58 particles with the inverse-cube repulsion 1/r³ in a periodic 2D cell

58 identical classical particles lie in a periodic cell of area 58, which is a square. They and their images interact by v(r) = 1/r³. Enclose e₀, the least value of the energy per particle e.

Bounds, including those on the frustration, are rounded outwards (lower ones down, upper ones up). Gaps come from the printed bounds.

The edges are 7.616, 7.616, and the wave exp(2πik·x) with indices (n₁ n₂) has k² = q/58, where q = n₁² + n₂². Take Ewald's split v = s + w with s = ∫ exp(−τr²) τ^(1/2) dτ/Γ(3/2) over τ > π, and let a hat denote the Fourier transform. Then e = b + ½ Σ s(r) + ½ Σ m ŵ(k). The first sum is over a particle's partners and images, averaged over particles, and the second over k ≠ 0, with m = |Σ exp(2πik·x)|²/3364. The constant is b = [ŵ(0) − w(0)]/2 = 4.18879. Both sums are nonnegative, so e₀ ≥ 4.188.

A Bravais lattice fits if its reciprocal basis has integer indices with determinant ±58. The best found are:
basis | q | first three r (partners) | ½ Σ s | ½ Σ m ŵ | e, at most
(5 −6) (8 2) | 61, 68 | 1.026 (2), 1.083 (2), 1.122 (2) | 0.16139 | 0.10555 | 4.4558
(3 −7) (7 3) | 58, 58 | 1 (4), 1.414 (4), 2 (4) | 0.20125 | 0.12677 | 4.5169
(6 −4) (7 5) | 52, 74 | 0.947 (2), 1.13 (2), 1.189 (2) | 0.2043 | 0.1274 | 4.5205
(7 −2) (1 8) | 53, 65 | 0.956 (2), 1.059 (2), 1.313 (2) | 0.20864 | 0.13013 | 4.5276
None of 304 numerical descents beats the first.

Following Delsarte and Yudin, move a function g(x) = Σ g_k cos(2πk·x)/58 from the first sum to the second. Both stay nonnegative if g lies below s summed over images and g_k ≥ −ŵ(k), and the bound rises by [g₀ − g(0)]/2. Linear programs find g, and Taylor bounds on boxes prove the inequality. Gaps are relative to the 0.267 between b and the upper bound. Unused waves have g_k = 0, so their ½ Σ m ŵ is dropped, which is listed for the best trial on the same scale. The relaxed (dual) optimum can give an unused wave an impossible m ≤ −0.002, and the first with k² < 5.5 is named.
q up to | waves | lower bound | gap | dropped | violated | seconds
18 | 60 | 4.207 | 93% | 40% | m(4 2) = −0.44 | 0.2
37 | 120 | 4.301 | 58% | 40% | m(6 2) = −0.33 | 0.4
64 | 196 | 4.340 | 43% | 21% | m(9 1) = −0.050 | 0.4
128 | 404 | 4.4443 | 4.3% | under 0.1% | m(9 7) = −0.19 | 0.7
194 | 608 | 4.4475 | 3.1% | under 0.1% | m(14 1) = −0.0078 | 1.6
292 | 924 | 4.4476 | 3.1% | under 0.1% | m(17 2) = −0.030 | 2.7
So 4.4476 ≤ e₀ ≤ 4.4558.

Some waves of the best certificate, with m averaged over those related by symmetry (uncertified; 0 means zero within the solvers' tolerance):
indices | number | q | k | ŵ | ŵ + g_k | m, relaxed | m, trial
(1 0) | 4 | 1 | 0.131 | 8.06 | 8.80 | 0 | 0
(1 1) | 4 | 2 | 0.186 | 6.57 | 7.26 | 0 | 0
(2 0) | 4 | 4 | 0.263 | 4.83 | 5.41 | 0 | 0
(7 0) | 4 | 49 | 0.919 | 0.114 | 0.0398 | 0 | 0
(5 5) | 4 | 50 | 0.928 | 0.106 | 0.0333 | 0 | 0
(7 1) | 8 | 50 | 0.928 | 0.106 | 0.0340 | 0 | 0
(6 4) | 8 | 52 | 0.947 | 0.0928 | 0.023 | 0 | 0
(7 2) | 8 | 53 | 0.956 | 0.0867 | 0.020 | 0 | 0
(7 3) | 8 | 58 | 1.000 | 0.0618 | 0.0061 | 0 | 0
(6 5) | 8 | 61 | 1.026 | 0.0506 | 0.00065 | 0 | 0.25
(8 0) | 4 | 64 | 1.050 | 0.0415 | 0 | 0.20 | 0
(7 4) | 8 | 65 | 1.059 | 0.0388 | 0 | 0.24 | 0
(8 1) | 8 | 65 | 1.059 | 0.0388 | 0 | 0.022 | 0
(8 2) | 8 | 68 | 1.083 | 0.0319 | 0 | 0.26 | 0.25
(6 6) | 4 | 72 | 1.114 | 0.0246 | 0 | 0.26 | 0
(8 3) | 8 | 73 | 1.122 | 0.0230 | 0.00035 | 0 | 0.25
(7 5) | 8 | 74 | 1.130 | 0.0216 | 0 | 0.0062 | 0
(8 4) | 8 | 80 | 1.174 | 0.0147 | 0.0037 | 0 | 0
(9 0) | 4 | 81 | 1.182 | 0.0137 | 0.0037 | 0 | 0
(9 1) | 8 | 82 | 1.189 | 0.0129 | 0.0037 | 0 | 0
Over all waves, and from unrounded values, the trial's ½ Σ (ŵ + g_k) m is 17% of the gap, with 8% from (6 5), and its pairs' s − g is the rest.

The infinite triangular crystal has e = 4.44637. This cell provably frustrates it, by between 0.0012 and 0.0095 per particle.